Slowest relaxation of a stirred mixture of 4 species

N particles react by
2A ⇌ A + B, k = 6 forward, 3 back
2A ⇌ A + C, k = 9 forward, 3 back
2A ⇌ B + D, k = 12 forward, 2 back
A + B ⇌ A + D, k = 9 forward, 6 back
2B ⇌ 2D, k = 27 forward, 12 back
B + C ⇌ 2C, k = 6 forward, 4 back
C + D ⇌ 2D, k = 3 forward, 3 back
at rates k·nn′/N, or k·n(n − 1)/N for like reactants. Bound the master equation's least nonzero decay rate Δ, over all compositions, as N → ∞.

All bounds are rounded outwards (lower ones down, upper ones up). The percentage width comes from the printed bounds.

Write dp/dt = −Hp/N. Detailed balance holds at A:B:C:D = 1:2:3:3, so H is similar to a sum of positive terms hᵢⱼ, one for each pair of particles. Two particles: H = [[54,−3,−3,0,−2], [−12,12,0,−6,0], [−18,0,3,0,0], [0,−9,0,6,0], [−24,0,0,0,2]] on AA,AB,AC,AD,BD; H = [[54,0,−24], [0,3,−6], [−54,−3,30]] on BB,CD,DD; H = [[6,−8], [−6,8]] on BC,CC. So a pair term has norm at most 80.028.

Upper bounds. The fractions obey a′ = −39a² + 3ab + 3ac + 4bd, b′ = 18a² − 12ab + 6ad − 54b² − 6bc − 2bd + 4c² + 24d², c′ = 9a² − 3ac + 6bc − 4c² − 3cd + 3d², d′ = 12a² + 9ab − 6ad + 54b² − 2bd + 3cd − 27d². Near an equilibrium, linear observables are eigenfunctions up to an error of order 1/√N, so each nonzero eigenvalue x of the linearized dynamics is at least Δ. Its matrix is minus the Jacobian. For example, by composition A:B:C:D,
1:2:3:3 has [[63,−15,−3,−8], [−30,252,−12,−146], [−9,−18,24,−9], [−24,−219,−9,163]]/9, x(27x³ − 1506x² + 15251x − 38508) = 0, so Δ ≤ 3.972.

Lower bounds. H² sums products of pair terms that coincide (≥ 0), share one particle (T) or are disjoint (R ≥ 0). If T + tR ≥ κH for n particles and some fixed t, averaging over the n-subsets of N particles gives T + tR(n − 3)/(N − 3) ≥ κH(N − 2)/(n − 2). For large N the left side is at most H², so Δ ≥ κ/(n − 2).

Lower bounds on Δ as n grows. Knabe's version uses only the n-particle gap ε and the pair term's norm, and the other columns are κ/(n − 2):
n | largest matrix | gap ε of H ≥ | Knabe (ε − 80.028)/(n − 2) | t = 0 | t = 1 | t = 100 | seconds
3 | 20 | 1.523 | none | fails (≈ −26) | fails (≈ −26) | fails (≈ −26) | 0.02
4 | 35 | 3.322 | none | fails (≈ −15) | fails (≈ −11) | fails (≈ −0.29) | 0.02
5 | 56 | 5.034 | none | fails (≈ −10) | fails (≈ −5.3) | 3.48 | 0.03
7 | 120 | 9.132 | none | fails (≈ −5.1) | fails (≈ −0.54) | 3.79 | 0.07
10 | 286 | 17.23 | none | fails (≈ −1.7) | 0.554 | 3.884 | 0.4

So 3.884 ≤ Δ ≤ 3.972, a width of 2.2% of the upper bound. A worst state (uncertified) at n = 10, t = 100 has mean composition 11:21:36:32%, against 11:22:33:33% (100% in all before rounding) for the best equilibrium above.